Raising a lower bound a few operators at a time: 8 electrons in 6 orbitals of tetrafluoroethylene with its C4–F6 bond stretched to 2.70 Å

Tetrafluoroethylene (C₂F₄, SMILES FC(F)=C(F)F, with its heavy atoms numbered from the left), with its C4–F6 bond stretched from 1.32 to 2.70 Å. It lies in the xy plane. Bond lengths in Å: C2–C4 1.33. We keep 8 electrons in 6 atom-centred combinations of RHF/6-31G orbitals, and freeze the other 40. They are 1 = sp(C4→F6), 2 = p(F6→C4), 3 = p(F6), 4 = pz(F6), 5 = pz(C2), 6 = pz(C4).

Let a_p and b_p remove an up and a down electron from orbital p, and E_pq = a_p†a_q + b_p†b_q. Then H = Σ h_pq E_pq + ½ Σ (pq|rs) (E_pq E_rs − δ_qr E_ps) is defined by these rounded integrals, with h_pq = h_qp and (pq|rs) = (qp|rs) = (rs|pq). Any others are set to zero. That can drop small repulsion integrals, apart from their mean field, which we add to h. With that and the rounding, this H is only a model of the active space. Energies are in millihartree.
h11 = −2478, h22 = −4445, h33 = −4575, h44 = −4578, h55 = −1826, h66 = −2267, h12 = −36, h45 = 1, h46 = 6, h56 = −182
(11|11) = 648, (11|22) = 252, (11|33) = 227, (11|44) = 227, (11|55) = 301, (11|66) = 554, (22|22) = 821, (22|33) = 776, (22|44) = 777, (22|55) = 158, (22|66) = 210, (33|33) = 906, (33|44) = 817, (33|55) = 143, (33|66) = 190, (44|44) = 908, (44|55) = 143, (44|66) = 190, (55|55) = 641, (55|66) = 337, (66|66) = 627
(12|12) = 4, (16|16) = 43, (23|23) = 43, (24|24) = 43, (34|34) = 45, (56|56) = 5
(11|12) = −10, (11|56) = −2, (22|12) = −4, (22|46) = −2, (33|12) = −5, (33|46) = −3, (44|12) = −5, (44|46) = −3, (55|12) = −4, (66|12) = −14, (66|46) = −2, (66|56) = 2
(15|16) = −2, (16|26) = 2

E₀ is the lowest energy of this finite-basis H for 8 electrons with total spin 0. ⟨H⟩ is linear in the moments γ_pq = ⟨E_pq⟩ and Γ(pq|rs) = ⟨E_pq E_rs⟩ − δ_qr γ_ps, the spin-free one- and two-electron reduced density matrices (RDMs). As H is real, we can take the state to be real, with γ_pq = γ_qp and Γ(pq|rs) = Γ(rs|pq) = Γ(qp|sr). Minimizing ⟨H⟩ over all values of the moments that meet a chosen set of necessary conditions is a semidefinite program, and gives a lower bound (the variational 2-RDM method, or bootstrap).

Our operators are the excitations E_pq, the triplet excitations M_pq = √6 b_p†a_q, the singlet pairs S_pq = b_q a_p + b_p a_q, the triplet pairs T_pq = √6 a_q a_p, the hole pairs S† and T†, and c_p = √2 a_p and c†. The square roots only clear fractions. Averaging a state over all directions of its spin leaves γ and Γ unchanged, so we always do so, for trial states too. Then γ and Γ determine the averages of our operators' products. Normal ordering gives
⟨E_pq†E_rs⟩ = δ_pr γ_qs + Γ(qp|rs)
⟨M_pq†M_rs⟩ = 3δ_pr γ_qs − Γ(qp|rs) − 2Γ(qs|rp)
⟨S_pq†S_rs⟩ = Γ(pr|qs) + Γ(ps|qr)
⟨T_pq†T_rs⟩ = Γ(pr|qs) − Γ(ps|qr)
For holes, add 2δ_pq w_rs + 2δ_rs w_pq − δ_ps w_rq − δ_rq w_ps to each Γ(pq|rs), where w = δ − γ.

The N-representability conditions that we impose are:
- Sum rules, two for the number of electrons and one for the total spin: Σ γ_pp = 8, Σ_r Γ(pq|rr) = 7γ_pq and Σ_r Γ(pr|rq) = −2γ_pq.
- Box bounds: 0 ≤ γ_pp ≤ 2, 0 ≤ Γ(pp|qq) ≤ 4, and any other γ is within ±1 and Γ within ±2.
- ⟨A†A⟩ ≥ 0 for each single operator A above.
- The square O†O has ⟨O†O⟩ ≥ 0 for every real combination O of the operators in a chosen basis, so that their moment matrix ⟨A†B⟩ is positive semidefinite. It has a block for each type of operator, and the constant 1 counts as type E. Complete blocks give the P (S, T), Q (S†, T†) and G (E, M) conditions.

This H is small enough to diagonalize, so we do that first. To make a trial state, we take the main kets of the exact lowest state, and optimize and round their amplitudes. This trial state, which we don't normalize, gives an upper bound. In its kets, pq creates the singlet pair a_p†b_q† + a_q†b_p†, and pp creates a_p†b_p†.
ψ = 20|12 33 44 56⟩ + 13|12 33 44 55⟩ + 12|12 33 44 66⟩ + 10|22 33 44 56⟩ + 8|22 33 44 66⟩ + 5|22 33 44 55⟩ + 4|11 33 44 56⟩ + 3|11 33 44 55⟩ + 3|11 33 44 66⟩ + 2|16 25 33 44⟩
Its energy is U ≈ −17578.095, and its correlation energy, counted from the determinant of its most occupied natural orbitals, is 142. The orbitals hold 0.90, 1.10, 2.00, 2.00, 1.00 and 1.00 electrons. By the gap we mean U minus the lower bound, and by a gain or loss a rise or fall of the lower bound. We also solve with complete blocks beforehand, and use that bound and E₀ to judge our progress and decide when to stop.

We start from 61 operators, and add 7 by a quick search that, after each solve, takes the candidate with the highest estimated gain per operator. That gives this basis:
Complete blocks: c, c†
Block E: 1, E11, E14, E22, E23, E32, E33, E41, E44, E46, E55, E56, E65, E66
Block M: M11, M14, M16, M22, M23, M26, M32, M33, M41, M44, M55, M56, M65, M66
Block S: S11, S12, S14, S22, S23, S33, S44, S55, S56, S66
Block S†: S11†, S12†, S14†, S22†, S23†, S33†, S44†, S55†, S56†, S66†
Block T: T14, T16, T23, T26, T56
Block T†: T14†, T23†, T56†
The bound is then −17612.7.

At each step we look for single operators or small groups that would rule out the current minimizer, and shortlist them, mainly by cheap estimates that use ψ. We try each candidate by solving again, and keep the one that raises the bound most per operator. Those that we show or work through are picked afterwards: the winner, and a sample that favours large gains and violations. Choices are made before rounding, and ties or very near ties are broken arbitrarily. Gains, losses and computed bounds follow from the rounded gaps, so a very small gain or loss shows as zero. Moments, matrix entries, weights and other diagnostics are each rounded from unrounded values, so they can disagree in the last digits, or show as zero when small. Numbers are computed in floating point unless they are called proved. Proved bounds are rounded outwards, and the windows between them come from the printed numbers, as do percentages. By the minimizer we mean the optimal moments, taken near their analytic centre if they aren't unique.

The dual solution is a certificate: it writes ⟨H⟩ as the bound plus nonnegative terms, such as weighted squares. A term's slack is its value in ψ, so the slacks add up to the gap and show where the bound, or ψ, falls short. In a tight certificate, an operator's square can therefore have a large weight only if the operator nearly annihilates ψ. A certificate's split into squares isn't unique, so squares that we quote in different places can come from different splits. In tables, O combines the new operators, and perhaps some already in the basis, so that its square has a negative average at the minimizer.

Step 1. The gap is 34.6. We try 29 candidates, and show 8.
Terms with most slack, taking at most one from each block: the square of E66 + 0.65 E55 + 0.56 E11 − 2.31 + … with weight 347 has 11; the square of T26 − 0.99 T16 with weight 4.7 has 5; the square of M66 − 0.75 M65 + 0.66 M56 − 0.31 M11 + … with weight 44 has 4.3.
The off-diagonal moments that lower the minimizer's energy most, relative to ψ, are Γ(16|61) = −0.77 (−0.53 in ψ; coefficient 43 in ⟨H⟩, counting every term with this moment), Γ(12|66) = 0.97 (0.66 in ψ; coefficient −28 in ⟨H⟩) and Γ(23|32) = −1.28 (−1.10 in ψ; coefficient 43 in ⟨H⟩).
add | O | ⟨O†O⟩ | in ψ | gain
E12, E21 | E55 − 0.9 E44 + 0.8 E12 + 0.8 E21 | −7.0 | 1.7 | 20.6
E64 | E66 − 0.7 E64 − 0.7 E65 | −0.48 | 0.70 | 5.0
M12 | M12 − 0.7 M55 + 0.6 M22 | −2.9 | 1.0 | 3.6
M21 | M21 − 0.6 M55 | −1.9 | 0.92 | 6.4
S15†, S25† | S25† + 0.9 S15† | −3.6 | 0.32 | 0.0
T25 | T26 − 0.7 T16 − 0.6 T25 | −1.2 | 0.37 | 0.0
T13† | T13† − T23† | −1.1 | 0 | 0.0
T15†, T25† | T15† + T25† | −2.9 | 1.0 | 0.0
We keep E12 and E21.

Step 2. The gap is 14.01. We try 30 candidates, and show 8.
Slack in each block or other part of the certificate, leaving out any that rounds to zero: single operators 0.2, E 5.8, M 3.5, S 0.9, S† 1.0, T 1.9, c† 0.7.
Terms with most slack: the square of M66 − 0.82 M65 + 0.72 M56 − 0.23 M11 + … with weight 45 has 3.4; the square of E66 + 0.58 E11 + 0.57 E55 − 1.74 + … with weight 312 has 3.0; the square of T16 − 0.99 T26 with weight 2.0 has 1.9.
Off the diagonal, the energy is lowered most by Γ(16|61) = −0.70 (−0.53 in ψ; coefficient 43 in ⟨H⟩), Γ(33|46) = 0.45 (0.00 in ψ; coefficient −6 in ⟨H⟩), Γ(23|32) = −1.16 (−1.10 in ψ; coefficient 43 in ⟨H⟩) and Γ(16|62) = −0.86 (−0.34 in ψ; coefficient 4 in ⟨H⟩).
The minimizer has Γ(16|62) = −0.86 (−0.34 in ψ; coefficient 4 in ⟨H⟩), γ66 = 1.01, Γ(16|61) = −0.70 and Γ(26|62) = −0.36. For O = E16 + 0.8 E26,
⟨O†O⟩ = [γ66 + Γ(16|61)] + 0.64[γ66 + Γ(26|62)] + 1.6Γ(16|62) = 0.31 + 0.42 − 1.38 = −0.65, against 0.26 in ψ.
Adding E16 and E26 gains 1.62, though neither helps alone.
Other candidates:
add | O | ⟨O†O⟩ | in ψ | gain
E64 | E66 − 0.6 E65 − 0.4 E64 − 0.2 E44 | −0.15 | 0.23 | 2.60
M12 | M65 + 0.9 M12 − 0.8 M66 | −2.1 | 0.51 | 1.03
M15, M25 | M26 + 0.9 M15 − 0.9 M16 − 0.9 M25 | −1.6 | 0.67 | 0.00
M21 | M21 + 0.7 M65 − 0.7 M66 | −1.9 | 0.28 | 2.41
M45 | M45 − 0.8 M55 − 0.7 M66 | −0.51 | 0.043 | 0.00
M64 | M56 + 0.7 M44 − 0.7 M55 + 0.5 M64 | −0.65 | 0.78 | 0.57
S16†, S26† | S16† + 0.8 S26† | −0.55 | 0.30 | 1.40
We keep E64, which moves an electron from pz(F6) to pz(C4).

Step 3. The gap is 11.41. We try 29 candidates.
As a check, we then solve for each operator not yet in block M, with these gains: M12 → 0.96; M13 → 0.00; M15 → 0.00; M21 → 2.01; M24 → 0.00; M25 → 0.00; M31 → 0.00; M34 → 0.00; M35 → 0.00; M36 → 0.00; M42 → 0.00; M43 → 0.00; M45 → 0.00; M46 → 0.01; M51 → 0.00; M52 → 0.00; M53 → 0.00; M54 → 0.00; M61 → 0.00; M62 → 0.00; M63 → 0.00; M64 → 0.00.
The same check in block S† gives only gains that round to zero.
The best of these is also the best of our candidates. We keep M21, which moves an electron from sp(C4→F6) to p(F6→C4) and flips its spin.

Step 4. The gap is 9.40. We try 30 candidates, and show 8.
Slack by part: single operators 0.3, E 3.8, M 3.8, S 0.4, S† 1.1.
Off the diagonal, the energy is lowered most by Γ(16|61) = −0.71 (−0.53 in ψ; coefficient 43 in ⟨H⟩), Γ(16|16) = −0.04 (0.00 in ψ; coefficient 43 in ⟨H⟩) and Γ(12|66) = 0.72 (0.66 in ψ; coefficient −28 in ⟨H⟩).
The minimizer has Γ(16|61) = −0.71 (−0.53 in ψ; coefficient 43 in ⟨H⟩). For A = S16, B = S15 and C = S26,
⟨A†A⟩ = Γ(11|66) + Γ(16|61) = 0.15
⟨A†B⟩ = Γ(11|56) + Γ(15|61) = 0.43, ⟨B†B⟩ = Γ(11|55) + Γ(15|51) = 0.74
⟨A†C⟩ = Γ(12|66) + Γ(16|62) = 0.34, ⟨B†C⟩ = Γ(12|56) + Γ(16|52) = 0.48, ⟨C†C⟩ = Γ(22|66) + Γ(26|62) = 0.87
So O = A − 0.4B − 0.1C has ⟨O†O⟩ = −0.10, against 0.084 in ψ.
Adding S15, S16 and S26 gains 0.77, though none of them helps alone.
Other candidates:
add | O | ⟨O†O⟩ | in ψ | gain
M12 | M12 − 0.9 M65 + 0.7 M22 + 0.7 M66 | −0.25 | 0.11 | 0.54
M45 | M45 − 0.7 M55 − 0.7 M66 | −0.21 | 0.019 | 0.00
M46 | M46 + 0.8 M21 | −0.31 | 0.086 | 0.01
S15, S16 | S16 − 0.5 S15 | −0.10 | 0.081 | 0.47
S24† | S24† + 0.7 S14† | −0.047 | 0 | 0.25
T24† | T24† + 0.9 T14† | −0.14 | 0 | 0.23
T46† | T46† − T56† | −0.14 | 0.010 | 0.00
We keep M12, which moves an electron from p(F6→C4) to sp(C4→F6) and flips its spin. To see why M12 and M22 go together, note that M12|22 33 44 56⟩ = −M22|12 33 44 56⟩. These kets have amplitudes 10 and 20 in ψ, so they cancel in M12 + 0.5 M22. Its square averages to 0.030 in ψ, against 0.73 for M12 alone. The new certificate has M12 in the square of M21 − 0.68 M12 − 0.42 M66 − 0.38 M22 + 0.23 M11 + …, with weight 28, and its cross terms with M12 supply −26 of the coefficient −72 of γ12 in ⟨H⟩.

Step 5. The gap is 8.86. We try 29 candidates, and show 10.
Terms with most slack: the square of M66 − 0.71 M65 + 0.64 M56 − 0.45 M21 + … with weight 33 has 2.7; the square of E66 + 0.41 E11 + 0.32 E55 − 1.5 + … with weight 292 has 2.2; the square of S22† + 0.83 S55† + 0.66 S33† + 0.62 S44† + … with weight 24 has 0.7.
(a) The minimizer has Γ(12|44) = 1.18 (1.27 in ψ; coefficient −10 in ⟨H⟩) and γ22 = 1.126 (1.099 in ψ). For A = T24† and B = T14†,
⟨A†A⟩ = 6 − 3γ22 − 3γ44 + Γ(22|44) − Γ(24|42) = 0
⟨A†B⟩ = −3γ12 + Γ(12|44) − Γ(14|42) = −0.08, ⟨B†B⟩ = 6 − 3γ11 − 3γ44 + Γ(11|44) − Γ(14|41) = 0.02
So O = A + 0.9B has ⟨O†O⟩ = −0.13, against 0 in ψ.
Adding T24† gains 0.21.
(b) The minimizer has Γ(16|61) = −0.688 (−0.53 in ψ; coefficient 43 in ⟨H⟩), Γ(11|55) = 0.93, Γ(11|56) = 0.813, Γ(11|66) = 0.857, Γ(15|51) = −0.21 and Γ(15|61) = −0.396. For O = S16 − 0.5 S15,
⟨O†O⟩ = [Γ(11|66) + Γ(16|61)] + 0.25[Γ(11|55) + Γ(15|51)] − [Γ(11|56) + Γ(15|61)] = 0.169 + 0.180 − 0.417 = −0.068, against 0.081 in ψ.
Adding S15 and S16 gains 0.69, though neither helps alone.
(c) The minimizer has Γ(45|55) = −0.07 (0.00 in ψ; coefficient 0 in ⟨H⟩) and Γ(45|66) = −0.17 (0.00 in ψ; coefficient 0 in ⟨H⟩). For A = M45, B = M55 and C = M66,
⟨A†A⟩ = 3γ55 − 2Γ(44|55) − Γ(45|54) = 0.04
⟨A†B⟩ = −3Γ(45|55) = 0.22, ⟨B†B⟩ = 3γ55 − 3Γ(55|55) = 2.09
⟨A†C⟩ = −Γ(45|66) − 2Γ(46|65) = 0.00, ⟨B†C⟩ = −Γ(55|66) − 2Γ(56|65) = −2.04, ⟨C†C⟩ = 3γ66 − 3Γ(66|66) = 2.05
So O = A − 0.7B − 0.7C has ⟨O†O⟩ = −0.24, against 0.019 in ψ.
Adding M45 gains 0.00. The new minimizer satisfies this square mainly by moving Γ(45|55) from −0.073 to −0.001.
Gains from other candidates: E52 and E61 → 0.06; M42 → 0.28; M46 → 0.02; M54 → 0.00; M64 → 0.00; S24† → 0.28; S46† → 0.00.
We keep S15 and S16. The operator S15 − S16 takes an electron from the antibonding combination of pz(C2) and pz(C4), φ5 − φ6 (where φ_p is orbital p), which holds only 0.09 electrons. So its square averages to only 0.092 in ψ, against 0.56 for S15 alone. The new certificate has S15 in the square of S16 − 0.58 S15, with weight 26.

Step 6. The gap is 8.17. We try 30 candidates, and show 9.
(a) The minimizer has Γ(16|61) = −0.64 (−0.53 in ψ; coefficient 43 in ⟨H⟩). For A = S16, B = S15 and C = S26,
⟨A†A⟩ = Γ(11|66) + Γ(16|61) = 0.225
⟨A†B⟩ = Γ(11|56) + Γ(15|61) = 0.387, ⟨B†B⟩ = Γ(11|55) + Γ(15|51) = 0.669
⟨A†C⟩ = Γ(12|66) + Γ(16|62) = 0.319, ⟨B†C⟩ = Γ(12|56) + Γ(16|52) = 0.393, ⟨C†C⟩ = Γ(22|66) + Γ(26|62) = 0.80
So O = A − 0.5B − 0.2C has ⟨O†O⟩ = −0.012, against 0.051 in ψ.
Adding S26 gains 0.28.
(b) The minimizer has Γ(12|44) = 1.20 (1.27 in ψ; coefficient −10 in ⟨H⟩). For A = M41 and B = M42,
⟨A†A⟩ = 3γ11 − 2Γ(11|44) − Γ(14|41) = 0.00
⟨A†B⟩ = 3γ12 − 2Γ(12|44) − Γ(14|42) = 0.12, ⟨B†B⟩ = 3γ22 − 2Γ(22|44) − Γ(24|42) = 0.07
So O = A − 0.7B has ⟨O†O⟩ = −0.13, against 0 in ψ.
Adding M42 gains 0.24.
(c) The minimizer has Γ(45|55) = −0.08 (0.00 in ψ; coefficient 0 in ⟨H⟩). For A = M45, B = M56 and C = M55,
⟨A†A⟩ = 3γ55 − 2Γ(44|55) − Γ(45|54) = 0.03
⟨A†B⟩ = −3Γ(45|65) = 0, ⟨B†B⟩ = 3γ66 − 2Γ(55|66) − Γ(56|65) = 0.97
⟨A†C⟩ = −3Γ(45|55) = 0.25, ⟨B†C⟩ = 3γ56 − 3Γ(55|56) = 1.38, ⟨C†C⟩ = 3γ55 − 3Γ(55|55) = 2.10
So O = A + 0.7B − 0.6C has ⟨O†O⟩ = −0.20, against 0.055 in ψ.
Adding M45 gains 0.00. The new minimizer satisfies this square mainly by moving Γ(45|55) from −0.085 to −0.001.
Gains from other candidates: E51 and E61 → 0.00; M46 → 0.00; S25 and S26 → 0.29; S45 and S46 → 0.00; S24† → 0.25; T24† → 0.19.
We keep S26, which takes a singlet pair from p(F6→C4) and pz(C4). The new certificate has S26 in the square of S16 − 0.52 S15 − 0.1 S26, with weight 28, and its cross terms with S26 supply −5.5 of the coefficient −28 of Γ(12|66) in ⟨H⟩.

Step 7. The gap is 7.89. We try 31 candidates, and show 12.
(a) The minimizer has Γ(12|44) = 1.20 (1.27 in ψ; coefficient −10 in ⟨H⟩) and γ22 = 1.124 (1.099 in ψ). For A = T24† and B = T14†,
⟨A†A⟩ = 6 − 3γ22 − 3γ44 + Γ(22|44) − Γ(24|42) = 0
⟨A†B⟩ = −3γ12 + Γ(12|44) − Γ(14|42) = −0.073, ⟨B†B⟩ = 6 − 3γ11 − 3γ44 + Γ(11|44) − Γ(14|41) = 0.01
So O = A + 0.9B has ⟨O†O⟩ = −0.12, against 0 in ψ.
Adding T24† gains 0.20.
(b) The minimizer has Γ(12|44) = 1.200 (1.27 in ψ; coefficient −10 in ⟨H⟩), γ11 = 0.902, γ12 = 0.630, γ22 = 1.124, Γ(11|44) = 1.785, Γ(14|41) = −0.865, Γ(14|42) = −0.617, Γ(22|44) = 2.201 and Γ(24|42) = −1.10. For O = M41 − 0.7 M42,
⟨O†O⟩ = [3γ11 − 2Γ(11|44) − Γ(14|41)] + 0.49[3γ22 − 2Γ(22|44) − Γ(24|42)] − 1.4[3γ12 − 2Γ(12|44) − Γ(14|42)] = 0.001 + 0.034 − 0.150 = −0.115, against 0 in ψ.
Adding M42 gains 0.25.
(c) The minimizer has Γ(45|55) = −0.08 (0.00 in ψ; coefficient 0 in ⟨H⟩) and Γ(45|66) = −0.16 (0.00 in ψ; coefficient 0 in ⟨H⟩). For A = M45, B = M55 and C = M66,
⟨A†A⟩ = 3γ55 − 2Γ(44|55) − Γ(45|54) = 0.03
⟨A†B⟩ = −3Γ(45|55) = 0.25, ⟨B†B⟩ = 3γ55 − 3Γ(55|55) = 2.09
⟨A†C⟩ = −Γ(45|66) − 2Γ(46|65) = −0.05, ⟨B†C⟩ = −Γ(55|66) − 2Γ(56|65) = −2.06, ⟨C†C⟩ = 3γ66 − 3Γ(66|66) = 2.06
So O = A − 0.7B − 0.7C has ⟨O†O⟩ = −0.24, against 0.019 in ψ.
Adding M45 gains 0.00. The new minimizer satisfies this square mainly by moving Γ(45|55) from −0.084 to −0.001.
Gains from other candidates: E16 and E25 → 0.02; E51, E52 and E61 → 0.11; E52 and E61 → 0.01; E54 → 0.00; M46 → 0.00; M51 → 0.00; S15† and S16† → 0.17; S24† → 0.23; T24†, T25† and T26† → 0.20.
We keep M42, which moves an electron from p(F6→C4) to pz(F6) and flips its spin. Since M42 puts an electron into the nearly full pz(F6), it nearly annihilates ψ, and its square averages to about 0 there. The new certificate has M42 in the square of M41 − 0.15 M42 + …, with weight 32, and its cross terms with M42 supply −30 of the coefficient −72 of γ12 in ⟨H⟩.

Step 8. The gap is 7.64. We try 31 candidates, and show 6.
add | O | ⟨O†O⟩ | in ψ | gain
E15, E16, E25 | E16 + 0.7 E25 − 0.4 E15 | −0.10 | 0.11 | 0.14
M31 | M31 − 0.8 M32 | −0.12 | 0 | 0.88
M46 | M46 + 0.8 M12 + 0.4 M22 | −0.11 | 0.019 | 0.00
S13† | S23† + 0.7 S13† | −0.043 | 0 | 0.81
S45† | S44† − 0.9 S45† | −0.034 | 0 | 0.00
T13† | T13† + T23† | −0.13 | 0 | 0.87
We keep M31, which moves an electron from sp(C4→F6) to p(F6) and flips its spin. Since M31 puts an electron into the nearly full p(F6), it nearly annihilates ψ, and its square averages to about 0 there. The new certificate has M31 in the square of M31 − 0.38 M32 + …, with weight 35.

Step 9. The gap is 6.76. We try 43 candidates, and show 4.
Off the diagonal, the energy is lowered most by Γ(16|61) = −0.65 (−0.53 in ψ; coefficient 43 in ⟨H⟩), Γ(16|16) = −0.04 (0.00 in ψ; coefficient 43 in ⟨H⟩), Γ(12|66) = 0.685 (0.658 in ψ; coefficient −28 in ⟨H⟩) and Γ(33|46) = 0.09 (0.00 in ψ; coefficient −6 in ⟨H⟩).
Gains from some candidates: M45 → 0.00; M52 → 0.00; S25 → 0.06; T24† → 0.15.
A larger group can help where its members can't. So when progress is slow, we may also add many of a block's operators at once, and repeatedly drop those that the certificate needs least. Of the groups along the way that are small enough for one step (never over 14) and keep over 15% of the gain that the pruning starts with, we take the one that gains most per operator. Blocks that are hardly violated or lack fewer than four operators are left out. A dash means that the operators added gain too little to be worth pruning, or that pruning left no such group.
block | lowest eigenvalue if complete | missing operators | gain from all | group left by pruning | its gain | per operator
E | −0.17 | 20 | 1.49 | E15, E16, E26, E51, E52, E61 | 1.27 | 0.21
M | −0.16 | 18 | 0.27 | – | – | –
S | −0.052 | 8 | 0.06 | – | – | –
S† | −0.061 | 11 | 0.26 | – | – | –
T | −0.089 | 10 | 0.02 | – | – | –
T† | −0.19 | 12 | 0.33 | – | – | –
We keep E15, E16, E26, E51, E52 and E61.

Step 10. The gap is 5.49. We try 37 candidates.
Terms with most slack: the square of E16 − 0.84 E61 − 0.55 E15 − 0.47 E51 + … with weight 21 has 1.8; the square of M66 − M65 + 0.82 M56 + 0.24 M21 + … with weight 17 has 0.5.
As a check, we then solve for each operator not yet in block E, with these gains: E13 → 0.00; E24 → 0.00; E25 → 0.01; E31 → 0.00; E34 → 0.00; E35 → 0.00; E36 → 0.00; E42 → 0.00; E43 → 0.00; E45 → 0.03; E53 → 0.00; E54 → 0.00; E62 → 0.03; E63 → 0.00.
And for each not yet in block M: M13 → 0.00; M15 → 0.00; M24 → 0.00; M25 → 0.00; M34 → 0.00; M35 → 0.00; M36 → 0.00; M43 → 0.00; M45 → 0.00; M46 → 0.01; M51 → 0.00; M52 → 0.00; M53 → 0.00; M54 → 0.00; M61 → 0.00; M62 → 0.00; M63 → 0.00; M64 → 0.00.
And for each not yet in block T†: T12† → 0.03; T13† → 0.00; T15† → 0.00; T16† → 0.00; T24† → 0.15; T25† → 0.00; T26† → 0.00; T34† → 0.00; T35† → 0.00; T36† → 0.00; T45† → 0.00; T46† → 0.00.
The best of these is also the best of our candidates. We keep T24†, which puts a triplet pair into p(F6→C4) and pz(F6).

With 17 operators added, the bound is −17583.44 and the gap is 5.34. We stop here, after trying one more step and undoing it, because its best candidate, M45, M46, M54 and M62, found by adding many operators at once and pruning them, would gain 0.18, which is only 0.045 per operator.

Gains from completing one block: E → 0.21; M → 0.22; S → 0.04; S† → 0.08; T → 0.02; T† → 0.16.
Completing every block, which gives all of P, Q and G, would leave a gap of 4.22. Adding the T1 and T2 conditions as well, ⟨O†O + OO†⟩ ≥ 0 for every cubic O, would leave 0.822.

To see which of the first 9 choices still matter, we take each out of the final basis in turn:
operators | gain when added | loss if removed now
E12, E21 | 20.6 | 9.98
E64 | 2.60 | 0.93
M21 | 2.01 | 0.53
M12 | 0.54 | 0.12
S15, S16 | 0.69 | 0.00
S26 | 0.28 | 0.00
M42 | 0.25 | 0.12
M31 | 0.88 | 1.16
E15, E16, E26, E51, E52, E61 | 1.27 | 1.27

The sum-of-squares certificate for the conditions that we chose, rounded to rational numbers and verified in exact arithmetic, proves E₀ ≥ −17583.44. These are some of its main squares:
weight | operator | slack
419 | E55 + 0.58 E66 + 0.35 E11 − 1.93 + … | 0.3
252 | E66 + 0.64 E11 − 0.32 E65 − 1.67 + … | 0.7
28 | E16 − 0.57 E15 − 0.49 E61 + 0.35 E26 + … | 1.7
27 | M21 − 0.65 M22 − 0.53 M44 − 0.38 M55 + … | 0.4
21 | M66 − 0.91 M65 + 0.64 M56 + 0.42 M44 + … | 0.4
19 | S11† + 0.52 S12† + 0.48 S66† + 0.23 S56† + … | 0.2
The sum E55 + E66 counts the electrons in pz(C2) and pz(C4) together, and that number fluctuates much less than its parts: its variance is 0 in ψ, against 0.30 for E55 alone.

With the trial state, we have proved −17583.44 ≤ E₀ ≤ −17578.09, a window of 5.35, or 3.8% of ψ's correlation energy. Our earlier diagonalization gave E₀ ≈ −17578.85, so the lower bound is off by 4.59 and the upper by 0.76.